He₂³⁺ at a bond length of 0.6 in a magnetic field of 2, m = −1: a two-sided bound from Temple's inequality, and the terms that raise the lower bound

An electron moves around two fixed nuclei on the z axis: A, of charge 2, at z = −0.3, and B, of charge 2, at z = 0.3. Its distances are a from A, b from B and ρ from the axis. A magnetic field of strength 2 is parallel to z. In the symmetric gauge, and with spin left out, it adds 2²/8 times the squared distance from the axis, and 2/2 times the angular momentum about it. E is the lowest level with angular momentum −1 about the z axis. In atomic units, without the constant Coulomb energy between A and B,
  H = −∇²/2 + V, with V = −2/a − 2/b − 1 + ρ²/2.
The task is to bound E from both sides, without a basis set. Proved bounds are rounded outwards at each step, starting from unrounded values. The window and the final percentages come from the printed energies, and a number after “at most” is rounded up.

Use the prolate spheroidal coordinates λ = 5(a + b)/3 and μ = 5(a − b)/3, and let p = λ² − μ², so that λ ≥ 1, −1 ≤ μ ≤ 1 and V = 9(1 − μ²)(λ² − 1)/200 − 1 − 40λ/(3p). The lowest state is unique and has no nodes beyond those that its symmetry forces, so it is χ times a function of λ and μ that is even in μ, where χ = x − iy. As ∇²χ = 0, ∇²(χf) = χΔf, where Δf = ∇²f + 2∇χ·∇f/χ. Then
  |∇λ|² = 100(λ² − 1)/(9p), |∇μ|² = 100(1 − μ²)/(9p), ∇λ·∇μ = 0, Δλ = 400λ/(9p), Δμ = −400μ/(9p).

Let E₁ be the next level among states of this form, or the start of their continuum if there is none. On these states (H − E)(H − E₁) ≥ 0, as no level lies between. For a trial state with mean ⟨H⟩ < E₁ and variance σ² = ⟨H²⟩ − ⟨H⟩², that gives
  ⟨H⟩ − σ²/(E₁ − ⟨H⟩) ≤ E ≤ ⟨H⟩ (Temple's inequality).
E₁ may be replaced by a proved lower bound that is still above ⟨H⟩, but not by a variational estimate, which is too high. So first bound E₁ from below.

Share the kinetic energy between K = −κ∇²/2 − 2/a − 2/b and L = −η²∇²/2 + ρ²/2 − 1, with κ + η² = 1.
Take K first. In every state of this symmetry ⟨1/a⟩ = ⟨1/b⟩, so both nuclei may be put at A. Dropping the condition on parity can then only lower each level. The result is hydrogen-like, with levels −8/(κn²), and among all states with this angular momentum about the axis there is one with n = 2 below those with n = 3. So its two lowest levels are at least K₀ = −2/κ and K₁ = −8/(9κ).
Now take L. This is an oscillator with frequencies η across the axis and 0 along it, whose potential is lowest at −1. Motion along the axis is free, so the spectrum is continuous from its lowest point. So its two lowest levels are at least L₀ = 2η − 1 and L₁ = 2η − 1.
By Weyl's inequality, E₁ is at least K₁ + L₀ and at least K₀ + L₁. Scan η from 0 to 0.95 in steps of 0.05. Some of the results, including the best, are:
  η | K₁ + L₀ | K₀ + L₁
  0 | −1.89 | −3.00
  0.3 | −1.38 | −2.60
  0.6 | −1.19 | −2.93
  0.9 | −3.88 | −9.73
  0.55 | −1.18 | −2.77
The best is η = 0.55, which proves E₁ ≥ −1.18.

So use E₁ ≥ −1.18. Now take ψ = χP exp(−S). For any function g,
  H(χg exp(−S)) = χ(Wg + ∇S·∇g − Δg/2) exp(−S), with W = V + ΔS/2 − |∇S|²/2.
The variance is the mean square of Hψ/ψ − ⟨H⟩, the deviation of the local energy. Each round shows how much of it lies in a few regions, but chooses its term by scanning a fixed list of 18 terms for P and 4 for S. A constant in a denominator is tried at two values, and the better is used. Terms are ranked by the lower bound that they give. The best term, one of the next four, the one with the lowest ⟨H⟩ and a few drawn at random are shortlisted and optimized more thoroughly, and the best of them is kept. A large variational calculation, which is no part of the proof, is done first to set the regions and the constants, to measure gains and to judge when to stop.
The tables below are only computed. Those of the shortlists use unrounded values, and leave out near-ties with the best. For each state that is kept, P is optimized again after S is rounded, and ⟨H⟩ and σ² are enclosed by quadrature with rigorous error bounds.

Start with S = 0.68λ and P = 1. The local energy is
  W = −578(λ² − 1)/(225p) + 0.045(1 − μ²)(λ² − 1) − 1 + 16λ/(9p),
so its mean and variance follow from those of its terms, which are shown rounded:
  term | mean | covariances with the terms so far
  (λ² − 1)/p | 0.91094 | 0.008624
  (1 − μ²)(λ² − 1) | 13.60 | 0.587, 177.9
  λ/p | 0.3097 | −0.01187, −1.271, 0.02100
Then ⟨H⟩ ≈ −2.1775 and σ² ≤ 0.253. Temple's correction is at most 0.253/0.997 ≤ 0.254, which proves −2.432 ≤ E ≤ −2.177.

Round 1. Of four regions, which may overlap, those with the most variance are:
  region | probability | share of σ² | mean deviation there
  min(a, b) < 0.5 | 9% | 22% | 0.53
  λ < 2.05 | 9% | 23% | 0.63
  λ > 5.72 | 13% | 53% | 0.7
With S = αλ, some shortlisted terms for P have these values of ∇S·∇g − Δg/2:
  g = (1 − μ²)(λ² − 1): (400(μ² − λ²) − 200α(λ − λ³ − λμ² + λ³μ²))/(9p)
  g = λ(1 − μ²)(λ² − 1): (400(λ − 2λ³ + λ³μ²) + 100α(1 − 4λ² − μ² + 3λ⁴ + 4λ²μ² − 3λ⁴μ²))/(9p)
With all the parameters optimized again for each shortlisted term:
  term | its coefficient | ⟨H⟩ | σ² | lower bound
  (1 − μ²)(λ² − 1) in P | −0.0080 | −2.21710 | 0.0832 | −2.2974
  μ² in S | −0.030 | −2.17833 | 0.249 | −2.428
  (1 − μ²)(λ² − 1) in S | 0.023 | −2.22619 | 0.0188 | −2.2442
  λ(1 − μ²)(λ² − 1) in P | −0.00065 | −2.20767 | 0.125 | −2.3291
  μ⁴ in S | no gain (meaning under about 1% of what is left to gain)
Keep (1 − μ²)(λ² − 1) in S. Rounded, S = 0.54λ + 0.023(1 − μ²)(λ² − 1) and P = 1.
Then ⟨H⟩ ≈ −2.22630 and σ² ≤ 0.0188. Temple's correction is at most 0.0188/1.04 ≤ 0.0181, which proves −2.2445 ≤ E ≤ −2.2263.

Round 2. Of four regions, which may overlap, those with the most variance are:
  region | probability | share of σ² | mean deviation there
  min(a, b) < 0.5 | 8% | 15% | 0.03
  λ < 2.05 | 8% | 16% | 0.06
  λ > 5.72 | 11% | 48% | 0.23
With S = αλ + β(1 − μ²)(λ² − 1), some shortlisted terms for P have these values of ∇S·∇g − Δg/2:
  g = λ³: (300(λ − 3λ³) + 300α(λ⁴ − λ²) − 600β(λ³ − λ⁵ − λ³μ² + λ⁵μ²))/(9p)
  g = λ(1 − μ²)(λ² − 1): (400(λ − 2λ³ + λ³μ²) + 100α(1 − 4λ² − μ² + 3λ⁴ + 4λ²μ² − 3λ⁴μ²) + 200β(λ − 4λ³ + 3λ⁵ + 4λ³μ² − λμ⁴ − 4λ⁵μ² + λ⁵μ⁴))/(9p)
  g = λ²: (100(1 − 5λ²) + 200α(λ³ − λ) − 400β(λ² − λ⁴ − λ²μ² + λ⁴μ²))/(9p)
  g = λμ⁴: (600λ(2μ⁴ − μ²) + 600βλ(λ² − 1)(μ⁶ − μ⁴) + 100αμ⁴(λ² − 1))/(9p)
  g = μ²: (100(5μ² − 1) + 400β(λ² − 1)(μ⁴ − μ²))/(9p)
With all the parameters optimized again for each shortlisted term:
  term | its coefficient | ⟨H⟩ | σ² | lower bound
  λ³ in P | −0.00049 | −2.23146 | 0.00680 | −2.2379
  λ(1 − μ²)(λ² − 1) in P | −0.00058 | −2.22945 | 0.0108 | −2.2398
  λ² in P | −0.0062 | −2.23210 | 0.00451 | −2.2364
  λμ⁴ in P | −0.0044 | −2.22676 | 0.0180 | −2.2440
  μ² in P | 0.012 | −2.22569 | 0.0189 | −2.2437
Keep λ² in P. Rounded, S = 0.527λ + 0.018(1 − μ²)(λ² − 1) and P = 1 − 0.006λ².
Then ⟨H⟩ ≈ −2.232065 and σ² ≤ 0.00457. Temple's correction is at most 0.00457/1.05 ≤ 0.00436, which proves −2.23643 ≤ E ≤ −2.23206.

Round 3. Of four regions, which may overlap, those with the most variance are:
  region | probability | share of σ² | mean deviation there
  min(a, b) < 0.5 | 9% | 52% | within ±0.005
  λ < 2.05 | 8% | 51% | 0.03
  λ > 5.72 | 9% | 24% | 0.06
With S = αλ + β(1 − μ²)(λ² − 1), some shortlisted terms for P have these values of ∇S·∇g − Δg/2:
  g = λ²μ²: (100(μ² − λ²) + 200α(λ³μ² − λμ²))/(9p)
  g = 1/λ²: (−300(λ² − 1)/λ⁴ − 200α(λ² − 1)/λ³ + 400/λ² − 400β(1 − μ²)(λ² − 1)/λ²)/(9p)
  g = μ²/λ: (100(7μ² − 1)/λ − 100μ²(λ² − 1)/λ³ + 600β(λ² − 1)(μ⁴ − μ²)/λ − 100αμ²(λ² − 1)/λ²)/(9p)
  g = 1/(10 + λ): (−100α(λ² − 1)/(10 + λ)² + 200λ/(10 + λ)² − 200βλ(1 − μ²)(λ² − 1)/(10 + λ)² − 100(λ² − 1)/(10 + λ)³)/(9p)
With all the parameters optimized again for each shortlisted term:
  term | its coefficient | ⟨H⟩ | σ² | lower bound
  λ²μ² in P | no gain
  1/λ² in P | −0.0088 | −2.232155 | 0.00434 | −2.23628
  μ²/λ in P | 0.030 | −2.231984 | 0.00283 | −2.23468
  λ³ in P | 0.00057 | −2.232338 | 0.00320 | −2.23538
  λμ⁴ in P | 0.0025 | −2.232049 | 0.00448 | −2.23631
  μ² in S | −0.020 | −2.231925 | 0.00336 | −2.23512
  1/(10 + λ) in P | −4.0 | −2.232327 | 0.00354 | −2.23569
Keep μ²/λ in P, although λ³ in P gives a lower ⟨H⟩. Rounded, S = 0.523λ + 0.018(1 − μ²)(λ² − 1) and P = 1 − 0.0063λ² + 0.03μ²/λ.
Then ⟨H⟩ ≈ −2.231985 and σ² ≤ 0.00284. Temple's correction is at most 0.00284/1.05 ≤ 0.00271, which proves −2.23470 ≤ E ≤ −2.23198.

Round 4. Of four regions, which may overlap, those with the most variance are:
  region | probability | share of σ² | mean deviation there
  min(a, b) < 0.5 | 9% | 11% | 0.010
  λ < 2.05 | 8% | 10% | 0.018
  λ > 5.72 | 9% | 46% | 0.06
With all the parameters optimized again for each shortlisted term:
  term | its coefficient | ⟨H⟩ | σ² | lower bound
  (1 − μ²)(λ² − 1)/λ in P | 0.015 | −2.232400 | 0.00131 | −2.23365
  1/(10 + λ + μ) + 1/(10 + λ − μ) in P | −2.4 | −2.232385 | 0.00118 | −2.23350
  λ³ in P | 0.00064 | −2.232391 | 9.06×10⁻⁴ | −2.23325
Keep λ³ in P, although (1 − μ²)(λ² − 1)/λ in P gives a lower ⟨H⟩. Rounded, S = 0.503λ + 0.016(1 − μ²)(λ² − 1) and P = 1 − 0.0136λ² + 0.034μ²/λ + 0.00063λ³.
Then ⟨H⟩ ≈ −2.2324026 and σ² ≤ 9.00×10⁻⁴. Temple's correction is at most 9.00×10⁻⁴/1.05 ≤ 8.58×10⁻⁴, which proves −2.233261 ≤ E ≤ −2.232402.

Round 5. Of four regions, which may overlap, those with the most variance are:
  region | probability | share of σ² | mean deviation there
  min(a, b) < 0.5 | 9% | 7% | −0.008
  λ < 2.05 | 8% | 7% | −0.005
  λ > 5.72 | 9% | 63% | −0.005
With all the parameters optimized again for each shortlisted term:
  term | its coefficient | ⟨H⟩ | σ² | lower bound
  λμ² in S | 0.0064 | −2.232483 | 7.09×10⁻⁴ | −2.23316
  λ²μ² in P | 0.0013 | −2.232547 | 5.41×10⁻⁴ | −2.23306
  λ(1 − μ²)(λ² − 1) in P | −0.00013 | −2.232561 | 4.90×10⁻⁴ | −2.23303
Keep λ(1 − μ²)(λ² − 1) in P. Rounded, S = 0.505λ + 0.015(1 − μ²)(λ² − 1) and P = 1 − 0.0141λ² + 0.034μ²/λ + 0.00077λ³ − 0.00013λ(1 − μ²)(λ² − 1).
Then ⟨H⟩ ≈ −2.2325510 and σ² ≤ 5.12×10⁻⁴. Temple's correction is at most 5.12×10⁻⁴/1.05 ≤ 4.88×10⁻⁴, which proves −2.233039 ≤ E ≤ −2.232550.

Round 6. Of four regions, which may overlap, those with the most variance are:
  region | probability | share of σ² | mean deviation there
  min(a, b) < 0.5 | 9% | 16% | −0.007
  λ < 2.05 | 8% | 16% | −0.001
  λ > 5.72 | 9% | 63% | 0.008
With S = αλ + β(1 − μ²)(λ² − 1), some shortlisted terms for P have these values of ∇S·∇g − Δg/2:
  g = (1 − μ²)(λ² − 1): (400(μ² − λ²) − 200α(λ − λ³ − λμ² + λ³μ²) − 400β(λ² − μ² − λ⁴ + μ⁴ + λ⁴μ² − λ²μ⁴))/(9p)
  g = μ⁴: (200(7μ⁴ − 3μ²) + 800β(λ² − 1)(μ⁶ − μ⁴))/(9p)
With all the parameters optimized again for each shortlisted term:
  term | its coefficient | ⟨H⟩ | σ² | lower bound
  (1 − μ²)(λ² − 1) in P | 0.010 | −2.2326108 | 2.93×10⁻⁴ | −2.232889
  λ²μ² in P | −0.0061 | −2.2325979 | 3.93×10⁻⁴ | −2.232971
  λμ² in S | 0.0038 | −2.2325851 | 4.28×10⁻⁴ | −2.232991
  μ⁴ in P | no gain
  1/λ² in P | −0.0045 | −2.2325645 | 4.63×10⁻⁴ | −2.233005
Keep (1 − μ²)(λ² − 1) in P. Rounded, S = 0.51λ + 0.023(1 − μ²)(λ² − 1) and P = 1 − 0.0133λ² + 0.035μ²/λ + 0.00073λ³ − 0.0009λ(1 − μ²)(λ² − 1) + 0.0103(1 − μ²)(λ² − 1).
Then ⟨H⟩ ≈ −2.2326113 and σ² ≤ 2.97×10⁻⁴. Temple's correction is at most 2.97×10⁻⁴/1.05 ≤ 2.83×10⁻⁴, which proves −2.232895 ≤ E ≤ −2.232611.

Round 7. Of four regions, which may overlap, those with the most variance are:
  region | probability | share of σ² | mean deviation there
  min(a, b) < 0.5 | 9% | 48% | −0.013
  λ < 2.05 | 8% | 42% | −0.003
  λ > 5.72 | 9% | 30% | 0.002
With S = αλ + β(1 − μ²)(λ² − 1), some shortlisted terms for P have these values of ∇S·∇g − Δg/2:
  g = 1/λ: (−100(λ² − 1)/λ³ − 100α(λ² − 1)/λ² + 200/λ − 200β(1 − μ²)(λ² − 1)/λ)/(9p)
  g = λ: (100α(λ² − 1) − 200λ + 200βλ(1 − μ²)(λ² − 1))/(9p)
With all the parameters optimized again for each shortlisted term:
  term | its coefficient | ⟨H⟩ | σ² | lower bound
  μ² in P | 0.026 | −2.2326123 | 1.53×10⁻⁴ | −2.232758
  1/(2 + λ + μ) + 1/(2 + λ − μ) in P | −0.52 | −2.2325958 | 2.83×10⁻⁴ | −2.232864
  1/λ in P | −0.012 | −2.2326155 | 2.57×10⁻⁴ | −2.232859
  μ² in S | −0.024 | −2.2326090 | 1.73×10⁻⁴ | −2.232773
  λ in P | 0.45 | −2.2326239 | 1.11×10⁻⁴ | −2.232729
Keep λ in P. Rounded, S = 0.87λ + 0.024(1 − μ²)(λ² − 1) and P = 1 + 0.036λ² + 0.05μ²/λ + 0.0058λ³ + 0.0094λ(1 − μ²)(λ² − 1) − 0.0045(1 − μ²)(λ² − 1) + 0.44λ.
Then ⟨H⟩ ≈ −2.2326232 and σ² ≤ 1.15×10⁻⁴. Temple's correction is at most 1.15×10⁻⁴/1.05 ≤ 1.10×10⁻⁴, which proves −2.232734 ≤ E ≤ −2.232623.
Only seven rounds were planned, so stop here.

The window is 1.1×10⁻⁴ wide, at most 3.5×10⁻⁵ of the binding energy below the continuum for this symmetry at 1. The large variational calculation gives E ≈ −2.232638 and E₁ ≤ −0.27 (computed). So 86% of the window lies below E, and a better bound on E₁ could cut Temple's correction by at most 47%.